Ground-state bootstrap of coupled anharmonic modes

On the whole of ℝ⁴, with ħ = 1, H = ½(p_x² + p_y² + p_z² + p_w²) + V and
  V = 2x² + 0.25x⁴ + 0.5y² + 0.25y⁴ + 0.5z² + 0.25z⁴ + 0.5w² − xw − 0.5yw + 0.25y²w + xy − yz².
Bound the ground energy E₀ on both sides.

Bounds, including derived ones, are rounded outwards (lower ones down, upper ones up). Widths and growth factors come from the printed numbers, and keep two significant digits.

The ground state is invariant under z → −z. The partial derivatives of V are
  V_x = x³ + 4x + y − w
  V_y = y³ + 0.5yw − z² + x + y − 0.5w
  V_z = z³ − 2yz + z
  V_w = 0.25y² − x − 0.5y + w
Stationarity, ⟨[H, O]⟩ = 0, gives
  O = xp_x: ⟨p_x²⟩ = ⟨x⁴⟩ + 4⟨x²⟩ + ⟨xy⟩ − ⟨xw⟩
  O = yp_y: ⟨p_y²⟩ = ⟨y⁴⟩ + 0.5⟨y²w⟩ − ⟨yz²⟩ + ⟨xy⟩ + ⟨y²⟩ − 0.5⟨yw⟩
  O = zp_z: ⟨p_z²⟩ = ⟨z⁴⟩ − 2⟨yz²⟩ + ⟨z²⟩
  O = wp_w: ⟨p_w²⟩ = 0.25⟨y²w⟩ − ⟨xw⟩ − 0.5⟨yw⟩ + ⟨w²⟩
  O = p_x: ⟨x³⟩ + 4⟨x⟩ + ⟨y⟩ − ⟨w⟩ = 0
  O = p_y: ⟨y³⟩ + 0.5⟨yw⟩ − ⟨z²⟩ + ⟨x⟩ + ⟨y⟩ − 0.5⟨w⟩ = 0
So E₀ = ⟨ε⟩, with ε = 0.75x⁴ + 0.75y⁴ + 0.75z⁴ + 0.625y²w − 2.5yz² + 4x² + 2xy − 2xw + y² − yw + z² + w².

Every state has ⟨O†O⟩ ≥ 0, and the ground state also has ⟨O†[H, O]⟩ ≥ 0, as O cannot lower its energy. For O = ∂_x + W, with a polynomial W, these are ⟨P⟩ ≥ 0 and ⟨N⟩ ≥ 0, where
  P = xV_x + W² − W_x, N = ½V_xx − 2WV_x + 0.5|∇W|², and likewise in the other variables.

From below:
  O = ∂_x − 0.01 + 2x + 0.28y − 0.32w − 0.03x² + 0.02y² + 0.08z²: P₁ = 1.0009x⁴ − 0.0012x²y² − 0.0048x²z² + 0.0004y⁴ + 0.0032y²z² + 0.0064z⁴ − 0.12x³ − 0.0168x²y + 0.0192x²w + 0.08xy² + 0.32xz² + 0.0112y³ − 0.0128y²w + 0.0448yz² − 0.0512z²w + 8.0006x² + 2.12xy − 2.28xw + 0.078y² − 0.1792yw − 0.0016z² + 0.1024w² + 0.02x − 0.0056y + 0.0064w − 1.9999
  O = ∂_y + 0.29x + 1.1y − 0.14w + 0.01x² + 0.2y² − 0.65z²: P₂ = 0.0001x⁴ + 0.004x²y² − 0.013x²z² + 1.04y⁴ − 0.26y²z² + 0.4225z⁴ + 0.0058x³ + 0.022x²y − 0.0028x²w + 0.116xy² − 0.377xz² + 0.44y³ + 0.444y²w − 2.43yz² + 0.182z²w + 0.0841x² + 1.638xy − 0.0812xw + 2.21y² − 0.808yw + 0.0196w² − 0.4y − 1.1
  O = ∂_z + 1.1z − 0.23yz: P₃ = 0.0529y²z² + z⁴ − 2.506yz² + 2.21z² + 0.23y − 1.1
  O = ∂_w − 0.32x − 0.26y + 0.92w − 0.01x² + 0.3y² − 0.07z²: P₄ = 0.0001x⁴ − 0.006x²y² + 0.0014x²z² + 0.09y⁴ − 0.042y²z² + 0.0049z⁴ + 0.0064x³ + 0.0052x²y − 0.0184x²w − 0.192xy² + 0.0448xz² − 0.156y³ + 0.802y²w + 0.0364yz² − 0.1288z²w + 0.1024x² + 0.1664xy − 1.5888xw + 0.0676y² − 0.9784yw + 1.8464w² − 0.92
  ε − 0.5P₁ − 0.5P₂ − 0.5P₃ − 0.5P₄ = 0.24945x⁴ + 0.0016x²y² + 0.0082x²z² + 0.1848y⁴ + 0.12295y²z² + 0.0331z⁴ + 0.0539x³ − 0.0052x²y + 0.001x²w − 0.002xy² + 0.0061xz² − 0.1476y³ + 0.0084y²w − 0.0726yz² − 0.001z²w − 0.09355x² + 0.0378xy − 0.025xw − 0.1778y² − 0.0172yw − 0.1042z² + 0.0158w² − 0.01x + 0.0878y − 0.0032w + 2.55995
This equals 2.43 + vᵀGv, where the positive pivots of G's Gaussian elimination show that it is a sum of squares:
  v = (w, z², y², x², y, x, 1), G = [0.0158, −0.0005, 0.0042, 0.0005, −0.0086, −0.0125, −0.0016; −0.0005, 0.0331, 0.061475, 0.0041, −0.0363, 0.00305, −0.0521; 0.0042, 0.061475, 0.1848, 0.0008, −0.0738, −0.001, −0.13; 0.0005, 0.0041, 0.0008, 0.24945, −0.0026, 0.02695, −0.066; −0.0086, −0.0363, −0.0738, −0.0026, 0.0822, 0.0189, 0.0439; −0.0125, 0.00305, −0.001, 0.02695, 0.0189, 0.03845, −0.005; −0.0016, −0.0521, −0.13, −0.066, 0.0439, −0.005, 0.12995], pivots ≈ 0.016, 0.033, 0.069, 0.25, 0.037, 0.020, 0.0049
Hence E₀ ≥ 2.43.

Give weight 1 to x, y and z and weight 2 to w and each momentum. Both conditions, for all O up to a total weight, and stationarity, for products of two such O, form a semidefinite program in the moments. Its least and greatest ⟨H⟩ bound E₀, and its duals are checked exactly. The width between the bounds is relative to the zero-point energy, E₀ − min V ≈ 2.65.

constraints | free moments | lower | upper | width | seconds
⟨V⟩ with position moments only | 29 | −0.0001 | none | — | 0.04
weight 2, without ⟨O†[H, O]⟩ ≥ 0 | 25 | 2.48 | none | — | 0.06
weight 2 (15 operators) | 35 | 2.48 | 3.28 | 0.30 | 0.1
weight 3 (40 operators) | 132 | 2.6456 | 2.674 | 0.011 | 1
weight 4 (100 operators) | 329 | 2.649543 | 2.64967 | 4.8×10⁻⁵ | 36

Trial states give E₀ ≤ 2.745 (Hartree product) and E₀ ≤ 2.649557 (15 oscillator states a variable). The bootstrap's upper bound passes the first at weight 3.

With constraints left out at weight 3, each bound's distance from the opposite end of the best interval, [2.649543, 2.649557], grows by the factor in brackets:

restriction | lower | upper
no O above weight 2 mixes variables | 2.635 (×3.7) | 2.76 (×4.5)
no O above weight 2 mixes three variables | 2.6456 (×1.0) | 2.674 (×1.0)
⟨O†O⟩ only without momenta | 1.17 (×370) | 2.95 (×12)
⟨O†O⟩ only to weight 2 | 2.51 (×35) | 3.05 (×16)
no O of weight 3 acts on z | 2.582 (×17) | 2.98 (×14)

The same constraints bound other means. The further columns are uncertified.

mean of | certified at weight 3 | a loose optimum at weight 2, without ⟨O†[H, O]⟩ ≥ 0 | Hartree product state
x | [−0.0594, −0.0547] | −0.061 | −0.056
y | [0.196, 0.220] | 0.21 | 0.21
w | [−0.067, −0.056] | −0.085 | −0.048
x² | [0.2531, 0.2550] | 0.27 | 0.23
y² | [0.421, 0.451] | 0.51 | 0.39
z² | [0.412, 0.443] | 0.50 | 0.39
w² | [0.5723, 0.5791] | 0.58 | 0.50
xy | [−0.0590, −0.0529] | −0.074 | −0.012
z²w² | [0.204, 0.296] | not fixed | 0.20

The covariance of x and y is in [−0.0483, −0.0398], so they are anticorrelated. O = z − 0.06xz + 0.38yz has zero mean, ⟨O[H, O]⟩ ≤ 0.6531 and ⟨O²⟩ ≥ 0.557, so E₁ − E₀ ≤ 1.173 (diagonalization gives 0.839). The variance of y is at least 0.372, so the dipole sum rule makes its polarizability at least 4 × 0.372² ≥ 0.553.